Raising a lower bound for paired electrons, a few operators at a time: 6 electrons in 6 orbitals of the molecule C=C=CCO with its C1–C2 bond stretched to 2.95 Å

The molecule C₄H₆O (SMILES C=C=CCO, with its heavy atoms numbered from the left), with its C1–C2 bond stretched from 1.29 to 2.95 Å. Bond lengths in Å: C2–C3 1.30. We keep 6 electrons in 6 localized RHF/6-31G orbitals, and freeze the other 32. Filled in the mean field: 1 = σ(C2–C3), 2 = sp(C2), 3 = π(C2–C3). Empty: 4 = p(C2), 5 = π*(C2–C3), 6 = σ*(C2–C3).

We keep only the states in which every orbital is empty or holds a pair (seniority zero), so that each orbital is a pseudospin. Let b_p remove the pair from orbital p, and n_p = b_p†b_p. Operators on different orbitals commute, b_p b_p = 0 and b_p b_p† = 1 − n_p. Then H = Σ ε_p n_p + Σ_(p<q) [V_pq n_p n_q + K_pq (b_p†b_q + b_q†b_p)], where ε is the energy of a pair, V the repulsion of two pairs and K the exchange integral. It is defined by these rounded values, in millihartree, and any others are zero.
ε1 = −6364, ε2 = −4810, ε3 = −4708, ε4 = −4751, ε5 = −4284, ε6 = −3645
V12 = 1714, V13 = 1962, V14 = 2023, V15 = 2057, V16 = 2467, V23 = 1499, V24 = 2067, V25 = 1693, V26 = 1789, V34 = 1656, V35 = 1596, V36 = 1946, V45 = 1822, V46 = 2022, V56 = 2033
K12 = 11, K13 = 65, K14 = 38, K15 = 25, K16 = 143, K23 = 33, K24 = 91, K25 = 59, K26 = 37, K34 = 14, K35 = 139, K36 = 27, K45 = 19, K46 = 36, K56 = 40

E₀ is the lowest energy of this H for 3 pairs. Leaving out states can only raise the energy, so a lower bound for this H is not one for the whole active space. ⟨H⟩ is linear in the moments, the expectation values of normal-ordered products. As H is real, we can take the state to be real, so that a product and its adjoint have the same moment. Minimizing ⟨H⟩ over all values of the moments that meet a chosen set of necessary conditions is a semidefinite program, and gives a lower bound (the moment or sum-of-squares hierarchy, or bootstrap).

The conditions that we impose are:
- Products of occupations have the moments of some probability distribution over determinants with 3 pairs. Any other moment has the box bounds ±0.5.
- The square O†O has ⟨O†O⟩ ≥ 0 for every real combination O of the operators in a chosen basis, so that their moment matrix ⟨A†B⟩ is positive semidefinite. The basis can hold products of b, b† and n on up to two orbitals. The matrix has a block for each change in the number of pairs: b (with nb), b† (with nb†), b†b (with 1, n and nn), bb and b†b†. A moment enters the program when it first appears in H or in a condition, so a larger basis can bring new unknowns. So we test a candidate on the known part of its matrix, leaving out the operators whose products with it are new moments.

This H is small enough to diagonalize, so we do that first. To make a trial state, we take the main kets of the exact lowest state, and optimize and round their amplitudes. This trial state, which we don't normalize, gives an upper bound. Its kets list the orbitals that hold a pair.
ψ = 100|1 2 3⟩ − 19|1 2 5⟩ − 16|1 3 4⟩ − 5|1 3 5⟩ − 5|2 3 6⟩ + 3|1 4 5⟩ − 2|2 3 4⟩ − |1 3 6⟩ + |3 4 6⟩ + |2 5 6⟩
Its energy is U ≈ −10759.071, and its correlation energy, counted from its first ket, is 52. The orbitals hold 1.99, 1.95, 1.93, 0.05, 0.07 and 0.01 electrons. By the gap we mean U minus the lower bound, and by a gain or loss a rise or fall of the lower bound. We also use E₀ to judge our progress and decide when to stop.

We start with these operators in the basis:
Block b: b1, b2, b3, b4, b5, b6
Block b†: b1†, b2†, b3†, b4†, b5†, b6†
The bound is then −10761.252.

At each step we look for single operators or small groups that would rule out the current minimizer, and shortlist them, mainly by cheap estimates that use ψ. We try each candidate by solving again, and keep the one that raises the bound most per operator. Those that we show or work through are picked afterwards: the winner, and a sample that favours large gains and violations. Choices are made before rounding, and ties or very near ties are broken arbitrarily. Gains, losses and computed bounds follow from the rounded gaps, so a very small gain or loss shows as zero. Moments, matrix entries, weights and other diagnostics are each rounded from unrounded values, so they can disagree in the last digits, or show as zero when small. Numbers are computed in floating point unless they are called proved. Proved bounds are rounded outwards, and the windows between them come from the printed numbers, as do percentages. By the minimizer we mean the optimal moments, taken near their analytic centre if they aren't unique.

The dual solution is a certificate: it writes ⟨H⟩ as the bound plus nonnegative terms, such as weighted squares. A term's slack is its value in ψ, so the slacks add up to the gap and show where the bound, or ψ, falls short. In a tight certificate, an operator's square can therefore have a large weight only if the operator nearly annihilates ψ. A certificate's split into squares isn't unique, so squares that we quote in different places can come from different splits. If a square averages to −v at the minimizer, forcing it up to zero should raise the bound by about kv²/2, where k is its stiffness. A new operator often gains more than that, since it allows other squares too. One extra solve gives the stiffness of every square: 1/k = gᵀ(∇²Φ)⁻¹g, where g is the gradient of that average with respect to the independent moments, and Φ = −μ Σ log det is the interior-point solver's barrier, summed over the blocks and scalar inequalities, at the central path's point with μ = gap/200.

Step 1. The gap is 2.181. We try 16 candidates, and show 10.
Terms with most slack, taking at most one from each block: 28⟨n1n3n4⟩ has 0.7; the square of b1† + 0.69 b2† + 0.37 b3† + 0.16 b4† + … with weight 477 has 0.5.
(a) The minimizer has ⟨n1n6⟩ = 0.0014 (0.0001 in ψ), ⟨n6⟩ = 0.0030 and ⟨b1†b6⟩ = −0.052. For O = n6b1† + 0.05 b6†,
⟨O†O⟩ = [⟨n6⟩ − ⟨n1n6⟩] + 0.0025[1 − ⟨n6⟩] + 0.1⟨b1†b6⟩ = 0.00160 + 0.00249 − 0.00520 = −0.00111, against 0.00001 in ψ.
Adding n6b1† would bring in 4 new moments, and give the enlarged matrix the lowest eigenvalue −0.0017, whose eigenvector's square has stiffness 11000, which suggests a gain of 0.016. It gains 0.009.
(b) The minimizer has ⟨n4n5⟩ = 0.030 (0.001 in ψ), ⟨n4⟩ = 0.030, ⟨n5⟩ = 0.036 and ⟨b4†b5⟩ = 0.012. For O = n4b5† − 0.8 n5b4†,
⟨O†O⟩ = [⟨n4⟩ − ⟨n4n5⟩] + 0.64[⟨n5⟩ − ⟨n4n5⟩] − 1.6⟨b4†b5⟩ = 0.0000 + 0.0038 − 0.0192 = −0.0154, against 0.036 in ψ.
Adding n4b5† and n5b4† would bring in 8 new moments, and give eigenvalue −0.010 and stiffness 7400, so we expect 0.37. They gain 0.241, and separately they gain 0.004 and 0.000.
(c) The minimizer has ⟨n4n5⟩ = 0.030 (0.001 in ψ). For A = b5†b4, B = n5 and C = n4n5,
⟨A†A⟩ = ⟨n4⟩ − ⟨n4n5⟩ = 0
⟨A†B⟩ = ⟨b4†b5⟩ = 0.012, ⟨B†B⟩ = ⟨n5⟩ = 0.036
⟨A†C⟩ = 0, ⟨B†C⟩ = ⟨n4n5⟩ = 0.030, ⟨C†C⟩ = ⟨n4n5⟩ = 0.030
So O = A − 0.6B + 0.5C has ⟨O†O⟩ = −0.012, against 0.028 in ψ.
Adding b5†b4, n5 and n4n5 would give eigenvalue −0.0080 and stiffness 14000, so we expect 0.45. They gain 0.241.
Gains from other candidates: n4, b5†b4 and n5 → 0.201; b5†b4 and n5 → 0.108; n5b4 → 0.108; n2b1† → 0.093; n2b3† and n3b2† → 0.162; n3b2† → 0.007; n5b3† → 0.008.
We keep n4b5† and n5b4†.

Step 2. The gap is 1.940. We try 21 candidates, and show 8.
Slack in each block or other part of the certificate, leaving out any that rounds to zero: determinants 0.47, b 0.38, b† 1.09.
(a) The minimizer has ⟨n4n5⟩ = 0.022 (0.001 in ψ), ⟨n3⟩ = 0.97, ⟨n5⟩ = 0.036, ⟨b3†b5⟩ = −0.181 and ⟨n4b3†b5⟩ = −0.001. For O = b5 − 0.7 n4b5 + 0.2 b3,
⟨O†O⟩ = ⟨n5⟩ + 0.49⟨n4n5⟩ + 0.04⟨n3⟩ − 1.4⟨n4n5⟩ + 0.4⟨b3†b5⟩ − 0.28⟨n4b3†b5⟩ = 0.0360 + 0.0108 + 0.0388 − 0.0308 − 0.0724 + 0.0003 = −0.0173, against 0.0030 in ψ.
Adding n4b5 would give eigenvalue −0.013 and stiffness 19000, so we expect 1.6. It gains 0.573.
(b) The minimizer has ⟨n2⟩ = 0.97, ⟨n4⟩ = 0.029, ⟨b2†b4⟩ = −0.165 and ⟨n5b2†b4⟩ = −0.003. For O = b4 − 0.6 n5b4 + 0.2 b2,
⟨O†O⟩ = ⟨n4⟩ + 0.36⟨n4n5⟩ + 0.04⟨n2⟩ − 1.2⟨n4n5⟩ + 0.4⟨b2†b4⟩ − 0.24⟨n5b2†b4⟩ = 0.0290 + 0.0079 + 0.0388 − 0.0264 − 0.0660 + 0.0007 = −0.0160, against 0.0025 in ψ.
Adding n5b4 would give eigenvalue −0.013 and stiffness 13000, so we expect 1.1. It gains 0.615.
Gains from other candidates: b5†b2 and b5†b4 → 0.485; b5†b3, b5†b4 and n5 → 0.628; n1b6 → 0.009; n3b5 → 0.010; n5b2† → 0.485; b2†b5† and b4†b5† → 0.485.
We keep n5b4. The new certificate has n5b4 in the square of b5 − 0.41 b4 + 0.35 n5b4 + 0.18 b3 + …, with weight 264.

Step 3. The gap is 1.325. We try 25 candidates, and show 13.
Terms with most slack: the square of b1† + 0.45 b2† + 0.19 b3† + 0.11 b4† + … with weight 690 has 0.28; the square of b6 + 0.35 b5 + 0.15 b4 + 0.07 b3 + … with weight 1054 has 0.24.
(a) The minimizer has ⟨b1†b2⟩ = 0.0058 (0.0035 in ψ; coefficient 22 in ⟨H⟩, counting every term with this moment), ⟨n2⟩ = 0.9706 and ⟨n1n2⟩ = 0.9706. For O = n2b1† − 0.2 b2†,
⟨O†O⟩ = [⟨n2⟩ − ⟨n1n2⟩] + 0.04[1 − ⟨n2⟩] − 0.4⟨b1†b2⟩ = 0.00000 + 0.00118 − 0.00232 = −0.00114, against 0.0025 in ψ.
Adding n2b1† would bring in 6 new moments, and give eigenvalue −0.0014 and stiffness 130000, so we expect 0.13. It gains 0.089.
(b) The minimizer has ⟨n4⟩ = 0.0278 (0.0253 in ψ). For A = b2†, B = n4b2† and C = b5†,
⟨A†A⟩ = 1 − ⟨n2⟩ = 0.0294
⟨A†B⟩ = ⟨n4⟩ − ⟨n2n4⟩ = 0.02776, ⟨B†B⟩ = ⟨n4⟩ − ⟨n2n4⟩ = 0.0278
⟨A†C⟩ = ⟨b2†b5⟩ = −0.053, ⟨B†C⟩ = ⟨n4b2†b5⟩ = −0.003, ⟨C†C⟩ = 1 − ⟨n5⟩ = 0.96
So O = A − B + 0.05C has ⟨O†O⟩ = −0.00092, against 0.00016 in ψ.
Adding n4b2† would bring in the new moments ⟨n4b1†b2⟩, ⟨n4b2†b3⟩ and ⟨n4b2†b6⟩, and give eigenvalue −0.00059 and stiffness 390000, so we expect 0.068. It gains 0.118.
(c) The minimizer has ⟨n1⟩ = 0.996. For O = b1†b2 − 0.2 n1 + 0.2 n1n2,
⟨O†O⟩ = [⟨n2⟩ − ⟨n1n2⟩] + 0.04⟨n1⟩ + 0.04⟨n1n2⟩ − 0.4⟨b1†b2⟩ − 0.08⟨n1n2⟩ = 0.00000 + 0.03984 + 0.03882 − 0.00232 − 0.07765 = −0.00131, against 0.0025 in ψ.
Adding n1, b1†b2 and n1n2 would give eigenvalue −0.0012 and stiffness 250000, so we expect 0.18. They gain 0.097.
Gains from other candidates: n1b4 → 0.005; n1b6 → 0.007; n3b4 → 0.002; n3b5 → 0.006; n4b2 → 0.015; n4b2 and n4b5 → 0.215; n4b5 → 0.049; n5b3 → 0.029; n4b3† → 0.005; b2†b4† and b4†b5† → 0.118.
We keep n4b2†.

Step 4. The gap is 1.207. We try 27 candidates, and show 9.
The minimizer has ⟨n4b5†b6⟩ = 0.15 (0.00 in ψ; coefficient 0 in ⟨H⟩), ⟨n6⟩ = 0.00 and ⟨n4n5⟩ = 0.00. For O = b6 − n4b5,
⟨O†O⟩ = ⟨n6⟩ + ⟨n4n5⟩ − 2⟨n4b5†b6⟩ = 0.00 + 0.00 − 0.30 = −0.30, against 0.003 in ψ.
Adding n4b5 would give eigenvalue −0.15 and stiffness 13, so we expect 0.15. It gains 0.144.
Other candidates:
add | lowest eigenvector of the enlarged matrix | eigenvalue −v | eigenvector's square in ψ | k | kv²/2 | gain
n2, b2†b5, n2n4 | 0.7 n2n4 + 0.7 b2†b5 + 0.04 n2 | −0.0051 | 0.00066 | 41000 | 0.53 | 0.140
n4b2 | 0.7 n4b2 + 0.7 b6 + 0.1 b5 + 0.03 b1 + … | −0.025 | 0.0002 | 1200 | 0.38 | 0.327
n4b5, n4b6 | 0.6 n4b5 − 0.6 n4b6 − 0.4 b6 + 0.3 b5 + … | −0.24 | 0.005 | 5.0 | 0.14 | 0.213
n4b6 | 0.7 n4b6 − 0.7 b5 + 0.03 b4 + … | −0.13 | 0.016 | 13 | 0.11 | 0.135
n2b5†, n5b2† | 0.7 n5b2† + 0.5 n4b5† + 0.4 n2b5† − 0.4 b5† + … | −0.0031 | 0.00093 | 86000 | 0.41 | 0.142
n4b6† | 0.7 n4b6† − 0.7 n4b5† + 0.1 n4b2† + 0.08 b6† + … | −0.14 | 0.041 | 9.0 | 0.088 | 0.098
n5b6† | 0.7 n4b5† − 0.7 n5b6† − 0.08 b6† − 0.04 n5b4† + … | −0.13 | 0.039 | 11 | 0.093 | 0.045
b2b4, b4b5 | 0.7 b2b4 + 0.7 b4b5 | −0.0049 | 0.00058 | 46000 | 0.55 | 0.141
We keep n4b2. The new certificate has n4b2 in the square of b5 − 0.52 b4 + 0.49 n5b4 + 0.41 n4b2 + …, with weight 157.

Step 5. The gap is 0.880. We try 26 candidates, and show 11.
Slack by part: determinants 0.36, b 0.25, b† 0.27.
Terms with most slack: 92⟨n2n3n6⟩ has 0.22; the square of b6 + 0.13 b4 + 0.06 b1 + 0.04 b5 + … with weight 1276 has 0.18.
(a) The minimizer has ⟨b1†b2⟩ = 0.0049 (0.0035 in ψ; coefficient 22 in ⟨H⟩), ⟨n2⟩ = 0.9712 and ⟨n1n2⟩ = 0.9712. For O = n2b1† − 0.2 b2†,
⟨O†O⟩ = [⟨n2⟩ − ⟨n1n2⟩] + 0.04[1 − ⟨n2⟩] − 0.4⟨b1†b2⟩ = 0.00000 + 0.00115 − 0.00196 = −0.00081, against 0.0025 in ψ.
Adding n2b1† would bring in 6 new moments, and give eigenvalue −0.0011 and stiffness 220000, so we expect 0.13. It gains 0.080.
(b) The minimizer has ⟨n5⟩ = 0.0353 (0.0371 in ψ), ⟨n3n5⟩ = 0.0034 (0.0023 in ψ) and ⟨b3†b5⟩ = −0.1783. For O = n5b3† + 0.18 b5†,
⟨O†O⟩ = [⟨n5⟩ − ⟨n3n5⟩] + 0.0324[1 − ⟨n5⟩] + 0.36⟨b3†b5⟩ = 0.03190 + 0.03126 − 0.06419 = −0.00103, against 0.00011 in ψ.
Adding n5b3† would bring in 4 new moments, and give eigenvalue −0.0016 and stiffness 27000, so we expect 0.035. It gains 0.135.
Gains from other candidates: n1, b1†b2 and n1n2 → 0.075; n3b5 → 0.101; n4b5 → 0.013; n4b5 and n4b6 → 0.013; n4b6 → 0.007; n1b2†, n2b1† and n4b1† → 0.120; n5b1† → 0.010; n6b1† → 0.002; b2†b5† and b4†b5† → 0.021.
We keep n5b3†. To see why n5b3† and b5† go together, note that n5b3†|1 2 5⟩ = b5†|1 2 3⟩. These kets have amplitudes −19 and 100 in ψ, so they cancel in n5b3† + 0.19 b5†. Its square averages to 0.00002 in ψ, against 0.035 for n5b3† alone. The new certificate has n5b3† in the square of n5b3† + 0.18 b5† + …, with weight 400, and its cross terms with n5b3† supply 148 of the coefficient 278 of ⟨b3†b5⟩ in ⟨H⟩.

Step 6. The gap is 0.745. We try 20 candidates, and show 9.
(a) The minimizer has ⟨n4b5†b6⟩ = −0.056 (0.00 in ψ; coefficient 0 in ⟨H⟩), ⟨n6⟩ = 0.00 and ⟨n4n5⟩ = 0.00. For O = b6 + n4b5,
⟨O†O⟩ = ⟨n6⟩ + ⟨n4n5⟩ + 2⟨n4b5†b6⟩ = 0.000 + 0.000 − 0.112 = −0.112, against 0.003 in ψ.
Adding n4b5 would give eigenvalue −0.056 and stiffness 15, so we expect 0.024. It gains 0.019.
(b) For A = n2b1† and B = b2†,
⟨A†A⟩ = ⟨n2⟩ − ⟨n1n2⟩ = 0.00029
⟨A†B⟩ = ⟨b1†b2⟩ = 0.0043, ⟨B†B⟩ = 1 − ⟨n2⟩ = 0.029
So O = A − 0.15B has ⟨O†O⟩ = −0.00035, against 0.0024 in ψ.
Adding n2b1† would bring in 7 new moments, and give eigenvalue −0.00052 and stiffness 350000, so we expect 0.047. It gains 0.037.
Gains from other candidates: b5†b6 and n4n5 → 0.018; n4b5 and n4b6 → 0.028; n4b6 → 0.021; n1b2† and n2b1† → 0.070; n4b1† → 0.001; n5b2† → 0.003; b4b5 and b4b6 → 0.018.
We keep n2b1†.

Step 7. The gap is 0.708. We try 27 candidates, and show 10.
(a) The minimizer has ⟨n4b5†b6⟩ = −0.053 (0.00 in ψ; coefficient 0 in ⟨H⟩), ⟨n4⟩ = 0.027, ⟨n5⟩ = 0.035, ⟨n4n5⟩ = 0.001 and ⟨n5n6⟩ = 0.003. For O = n4b5† + 0.9 n5b6†,
⟨O†O⟩ = [⟨n4⟩ − ⟨n4n5⟩] + 0.81[⟨n5⟩ − ⟨n5n6⟩] + 1.8⟨n4b5†b6⟩ = 0.026 + 0.026 − 0.095 = −0.043, against 0.054 in ψ.
Adding n5b6† would bring in 4 new moments, and give eigenvalue −0.025 and stiffness 13, so we expect 0.004. It gains 0.003. The new minimizer satisfies this square mainly by moving ⟨n4b5†b6⟩ from −0.053 to −0.027.
(b) The minimizer has ⟨n2b1†b6⟩ = −0.004 (−0.05 in ψ; coefficient 0 in ⟨H⟩), ⟨n1⟩ = 0.997, ⟨n2⟩ = 0.971, ⟨n6⟩ = 0.00, ⟨n2n6⟩ = 0.000 and ⟨b1†b6⟩ = −0.052. For O = b1† + 0.6 b6† − 0.6 n2b6†,
⟨O†O⟩ = [1 − ⟨n1⟩] + 0.36[1 − ⟨n6⟩] + 0.36[⟨n2⟩ − ⟨n2n6⟩] + 1.2⟨b1†b6⟩ − 1.2⟨n2b1†b6⟩ − 0.72[⟨n2⟩ − ⟨n2n6⟩] = 0.003 + 0.360 + 0.350 − 0.062 + 0.005 − 0.699 = −0.043, against 0.011 in ψ.
Adding n2b6† would bring in 6 new moments, and give eigenvalue −0.026 and stiffness 4000, so we expect 1.4, except that a gain can't exceed the gap. It gains 0.203.
(c) For O = b6 + n4b5,
⟨O†O⟩ = ⟨n6⟩ + ⟨n4n5⟩ + 2⟨n4b5†b6⟩ = 0.000 + 0.001 − 0.106 = −0.105, against 0.003 in ψ.
Adding n4b5 would give eigenvalue −0.052 and stiffness 13, so we expect 0.018. It gains 0.015. The new minimizer satisfies this square mainly by moving ⟨n4b5†b6⟩ from −0.053 to 0.000.
Gains from other candidates: b2†b1 and b2†b6 → 0.198; n2b1 → 0.207; n4b5 and n4b6 → 0.015; n4b6 → 0.015; n2b5† → 0.065; n4b6† → 0.010; b1†b2† and b2†b6† → 0.203.
We keep n2b1.

With 8 operators added, the bound is −10759.572 and the gap is 0.501. We stop here, because little is left to gain in this way.

Gains from completing one block: b†b → 0.109; b → 0.108; b† → 0.107; bb → 0.021; b†b† → 0.029.
Putting every allowed operator into the basis would leave a gap of 0.392.

For a proof in whole numbers, we take the conditions that we chose, and leave out operators or split blocks wherever that loses little. We then search for whole numbers near their sum-of-squares certificate for 20⟨H⟩, by lattice reduction and simulated annealing, having found nothing good enough for 10⟨H⟩. Each Gram matrix Z below is given by its lower triangle. It is positive semidefinite, since in Gaussian elimination every pivot is positive, and so Σ Z_AB ⟨A†B⟩ ≥ 0.

b6: 28688
b4: 706 5570
b5: 757 465 3242
n4b2: 327 −1799 1285 1461
n5b4: 2 −617 1291 745 682
b2: 509 953 245 −231 −39 176
b3: 421 141 602 220 230 58 115
b1: 1546 211 0 −96 −31 54 17 95
n2b1: −63 −64 68 86 27 −8 11 −12 8
Pivots: 28688, 5553, 3186, 235, 37, 0.04, 0.02, 0.26, 0.009

n4b2†: 39120
b1†: −1584 24937
b2†: −25273 1681 16671
n5b3†: 0 0 0 6695
b3†: −220 1283 602 −154 5181
n2b1†: 1680 307 −1515 0 −11 1310
b5†: −1285 500 935 1217 961 −68 452
b4†: 2270 549 −1403 0 139 64 −39 156
b6†: −327 1314 231 0 119 63 43 14 74
n5b4†: 112 31 −73 −102 −128 −27 −46 5 −2 7
Pivots: 39120, 24873, 326, 6695, 4554, 573, 0.01, 0.06, 0.02, 0.02

Subtract the averages of all these from 20⟨H⟩. For example, these coefficients of 20⟨H⟩ split as follows:
⟨b1†b4⟩: 1520 = 422 (b) + 1098 (b†)
⟨b1†b6⟩: 5720 = 3092 (b) + 2628 (b†)
⟨b2†b3⟩: 1320 = 116 (b) + 1204 (b†)
⟨b2†b4⟩: 3640 = 1906 (b) + 1734 (b†)
⟨b2†b5⟩: 2360 = 490 (b) + 1870 (b†)
⟨b2†b6⟩: 1480 = 1018 (b) + 462 (b†)
⟨b3†b5⟩: 5560 = 1204 (b) + 4356 (b†)
⟨b4†b5⟩: 760 = 930 (b) − 170 (b†)
⟨b4†b6⟩: 1440 = 1412 (b) + 28 (b†)
The part of the remainder that has only occupations is −47471 − 102438⟨n1⟩ − 81629⟨n2⟩ − 89094⟨n3⟩ − 89008⟨n4⟩ − 94874⟨n5⟩ − 101514⟨n6⟩ + 36220⟨n1n2⟩ + 39240⟨n1n3⟩ + 40460⟨n1n4⟩ + 41140⟨n1n5⟩ + 49340⟨n1n6⟩ + 29980⟨n2n3⟩ + 28915⟨n2n4⟩ + 33860⟨n2n5⟩ + 35780⟨n2n6⟩ + 33120⟨n3n4⟩ + 38307⟨n3n5⟩ + 38920⟨n3n6⟩ + 37009⟨n4n5⟩ + 40440⟨n4n6⟩ + 40660⟨n5n6⟩.
Its lowest values on determinants are −215192 on n1n2n3, −215192 on n1n2n5, −215191 on n1n3n4, −215190 on n1n3n5, −215188 on n2n5n6 and −215187 on n2n3n4.
Every other moment cancels.
So E₀ ≥ −215192/20. The computed bound was −10759.572, so this shorter proof gives up 0.028.

With the trial state, we have proved −10759.600 ≤ E₀ ≤ −10759.071, a window of 0.529, or 1.0% of ψ's correlation energy. Our earlier diagonalization gave E₀ ≈ −10759.464, so the lower bound is off by 0.136 and the upper by 0.393.